Building a superpotential for the Pöschl–Teller well in four dimensions, one function at a time

In the continuum in four dimensions, H = −∇² + V(r) (ħ = 1, mass ½), with V(r) = −20 sech²(r). Bound the lowest level E with ℓ = 0 by factorizing H. Errors are relative to the binding energy.

Bounds are rounded outwards (lower ones down, upper ones up). Errors come from the printed numbers, unless stated otherwise.

For ℓ = 0 and any φ(r), let A = d/dr − 3/(2r) + φ. On reduced radial functions H = A†A + L, where L = V + φ′ + 3φ/r − φ², so E ≥ inf L (Barta), as A†A ≥ 0. If the solution of Au = 0 has a finite norm and energy, it gives the upper bound ⟨L⟩. Maximizing inf L is a convex problem. Of 27 candidate terms, each step adds the one that does best and can be rounded and proved in interval arithmetic, with near ties going to the shorter formula. A few of the others, picked by rank, are compared with it, using unrounded and uncertified optima. The tables give each step's bounds, L at a few radii, and the time to round and prove the lower bound. Errors are measured from the middle of the node count's interval.

1. Alone, r e^(−0.5r) leaves an error of 3.6%. Using r e^(−0.25r²) instead would make it 2.1 times as large, and using r/(4 + r²) instead would make it 5.0 times as large. With φ = 4.16r e^(−0.5r), L = 16.64e^(−0.5r) − 2.08r e^(−0.5r) − 17.3056r²e^(−r) − 20 sech²(r) ≥ −6.25, tightest at r ≈ 0.59.
2. Adding r e^(−0.25r²) removes 65% of the error. That gain would be 32% as large with r/√(4 + r²), under 1% with 1/√r and under 1% with a constant. With φ = 2.5r e^(−0.5r) + 1.346r e^(−0.25r²), L = 10e^(−0.5r) − 1.25r e^(−0.5r) − 6.25r²e^(−r) − 20 sech²(r) + 5.384e^(−0.25r²) − 0.673r²e^(−0.25r²) − 6.73r²e^(−0.25r(2 + r)) − 1.811716r²e^(−0.5r²) ≥ −6.11, tightest at r ≈ 0.53 and 1.5.
3. Adding r/√(1 + r²) removes 45% of the error. That gain would be 80% as large with r e^(−r²), 1.7% with 1/(2 + r) and under 1% with 1/r. With φ = −0.1r e^(−0.5r) + 1.2r e^(−0.25r²) + 2.3875r/√(1 + r²), φ′ = 0.05(r − 2)e^(−0.5r) + 0.6(2 − r²)e^(−0.25r²) + 2.3875/(1 + r²)^(3/2) and L ≥ −6.076, tightest at r ≈ 0.46 and 1.6.
4. Adding r e^(−r²) removes 59% of the error. That gain would be 92% as large with r/√(4 + r²). With φ = −0.26r e^(−0.5r) + 1.3r e^(−0.25r²) + 2.38r/√(1 + r²) + 0.07r e^(−r²), φ′ = 0.13(r − 2)e^(−0.5r) + 0.65(2 − r²)e^(−0.25r²) + 2.38/(1 + r²)^(3/2) + 0.07(1 − 2r²)e^(−r²) and L ≥ −6.051, tightest at r ≈ 0.65 and 1.3.
5. Adding r/(4 + r²) removes 96% of the error. That gain would be 91% as large with r e^(−r). With φ = −0.006r e^(−0.5r) + 0.14r e^(−0.25r²) + 0.53r/√(1 + r²) + 0.4059r e^(−r²) + 9.68635r/(4 + r²), φ′ = 0.003(r − 2)e^(−0.5r) + 0.07(2 − r²)e^(−0.25r²) + 0.53/(1 + r²)^(3/2) + 0.4059(1 − 2r²)e^(−r²) − 9.68635(2 + r)(r − 2)/(4 + r²)² and L ≥ −6.03448, tightest at r ≈ 0.51, 0.87 and 1.6.

A validated node count gives −6.0337401 < E < −6.0337400.
step | lower | error | upper | error | L(0.2) | L(0.49) | L(0.79) | L(1.2) | L(2) | time
1 | −6.25 | 3.6% | u ∉ L² | – | −5.11 | −6.19 | −6.13 | −5.84 | −6.19 | 10 ms
2 | −6.11 | 1.3% | u ∉ L² | – | −5.612 | −6.104 | −6.030 | −6.047 | −5.671 | 30 ms
3 | −6.076 | 0.70% | −6.03352 | 0.0036% | −6.044 | −6.074 | −6.021 | −6.018 | −5.895 | 50 ms
4 | −6.051 | 0.29% | −6.03327 | 0.0078% | −5.984 | −6.038 | −6.045 | −6.044 | −5.732 | 0.1 s
5 | −6.03448 | 0.012% | −6.033724 | 0.00027% | −6.03330 | −6.03447 | −6.03443 | −6.03374 | −6.0102 | 0.2 s

Refitting without one term multiplies the final unrounded error by 1.0 (r e^(−0.5r)), 2.0 (r e^(−0.25r²)), 2.7 (r/√(1 + r²)), 31 (r e^(−r²)) and 22 (r/(4 + r²)). At step 2 the dual optimum (uncertified), the lowest-energy distribution that these terms can't rule out, puts probabilities 0.63 and 0.37 at r ≈ 0.532 and 1.47. Its ⟨r⟩ ≈ 0.879 and ⟨V⟩ ≈ −11.0 compare with the true 0.837 and −11.1.